Quantum bond vibrations in an acyclic C₁₃H₁₅⁺ skeleton

In a Su–Schrieffer–Heeger model without Coulomb terms, 12 π electrons in all, each of spin ½, move on 13 carbon atoms, bonded along 1–2–3–4–5–6–7–8, 3–13, 5–11–12, 6–9–10. The one-electron matrix h has −t on each of the 12 bonds, and each t is the coordinate of its own untruncated oscillator, with the potential (t − 1)²/κ and the quantum ω. In units of an unstrained bond's hopping, κ = 0.6 and ω = 0.1. Enclose the ground energy E, counted from the free oscillators' zero-point energy.

Bounds are rounded outwards (lower ones down, upper ones up), and both terms of a bond's energy are rounded so as to lower it. The tables' gaps come from the printed numbers.

At t = 1, det(x + h) = x(x − 1)(x + 1)(x¹⁰ − 11x⁸ + 41x⁶ − 61x⁴ + 33x² − 5). The occupied Hückel levels are −2.216, −1.815, −1.373, −1.000, −0.816, −0.496, which give −15.432. A Lewis structure that doubles 1–2, 3–13, 5–6, 7–8, 9–10, 11–12, at t = 1.6, gives E ≤ −6·2.6 = −15.6.

At any geometry the electrons' energy is at least −tr|X| − μ, with X = h − μ, and tr|X| ≤ tr(A + XA⁻¹X)/2 for every matrix A > 0. That is quadratic in the t's, so H lies above a set of softened harmonic oscillators. For μ = 0 and a diagonal A, each atom adds −A/2. A bond gains −ct², with c the mean of 1/A on its two atoms, and its ground energy is −c/(1 − κc) + (ω/2)(√(1 − κc) − 1).
A = 2, as in McClelland's bound, gives E ≥ −13·1 − 12(0.7143 + 0.0082) = −21.67. Better, take A = 1.5 on the five atoms with one bond, 2 on the five atoms with two bonds and 2.4 on the three atoms with three bonds:
four bonds of type 1–2: c = 7/12, 1 − κc = 13/20, energy −0.8975 − 0.0097
one bond of type 1–3: c = 13/24, 1 − κc = 27/40, energy −0.8025 − 0.009
six bonds of type 2–3: c = 11/24, 1 − κc = 29/40, energy −0.6322 − 0.0075
one bond of type 3–3: c = 5/12, 1 − κc = 3/4, energy −0.5556 − 0.0067
So E ≥ −(5·1.5 + 5·2 + 3·2.4)/2 − 4·0.9072 − 1·0.8115 − 6·0.6397 − 1·0.5623 = −21.1908.

From above, relaxing the bonds to t = 1 + κp, with p the bond order, moves the levels to −2.95, −2.45, −1.95, −1.52, −1.30, −0.84, at an elastic cost of 3.316. From the unrounded levels, that determinant gives E ≤ −18.706, and mixing in states with one phonon and one electron–hole pair gives E ≤ −18.739 (30 ms). The unrounded levels' HOMO–LUMO gap goes from 0.496 to 0.836. The tables give upper minus lower bound relative to the upper bound's gain over Hückel, here 3.307. The choice A = |X|, with μ at the Fermi level, makes the inequality exact at one geometry. At the relaxed one its diagonal is 1.47, 1.87, 2.19, 1.64, 2.09, 1.97, 1.91, 1.39, 1.91, 1.39, 1.89, 1.45, 1.27. The first two rows are worked above, and each later bound is a separate certificate with a full matrix A.
A | E ≥ | gap
a number | −21.67 | 89%
by number of bonds | −21.1908 | 74%
|X| with every t ≈ 1.38 | −19.470 | 22%
|X| at the relaxed geometry | −18.886 | 4.4%
optimized (20 ms) | −18.880 | 4.3%

At the relaxed geometry the comparison potential touches the true one and is convex, so for classical nuclei that geometry is the global minimum (to 10⁻⁶ in energy). The optimized A leaves frequencies of 0.55, 0.60, 0.61, 0.64, 0.67, 0.70, 0.75, 0.79, 0.81, 0.83, 0.84, 0.85 times ω. Against the determinant it loses 0.174, 2.8% of that in the potential's minimum and 97.2% in zero-point energy, while the phonon admixture gains 0.033. Uncertified:
bonds | Hückel p | relaxed t | mean t in the lower bound
1–2 | 0.91 | 1.56 | 1.56
2–3 | 0.40 | 1.20 | 1.20
3–4 | 0.50 | 1.28 | 1.28
3–13 | 0.75 | 1.48 | 1.47
4–5 | 0.64 | 1.41 | 1.40
5–6 | 0.51 | 1.32 | 1.31
5–11 | 0.43 | 1.21 | 1.22
6–7, 6–9 | 0.49 | 1.28 | 1.27
7–8, 9–10 | 0.84 | 1.52 | 1.52
11–12 | 0.90 | 1.56 | 1.55

one change | range of relaxed t | E ≥, relaxed A | E ≥, optimized A | E ≤ | gap
ω = 0.03 | as above | −18.761 | −18.760 | −18.717 | 1.3%
ω = 0.3 | as above | −19.242 | −19.202 | −18.796 | 12%
ω = 0.5 | as above | −19.599 | −19.502 | −18.843 | 19%
ω = 1 | as above | −20.491 | −20.194 | −18.937 | 36%
κ = 0.1 | 1.04 to 1.09 | −16.007 | −16.007 | −15.978 | 5.3%
κ = 0.2 | 1.08 to 1.18 | −16.582 | −16.582 | −16.527 | 5.0%
κ = 0.3 | 1.11 to 1.28 | −17.158 | −17.156 | −17.077 | 4.8%
κ = 1.2 | 1.34 to 2.15 | unstable | −22.352 | −22.106 | 3.7%
κ = 1.5 | 1.40 to 2.45 | unstable | −24.107 | −23.808 | 3.6%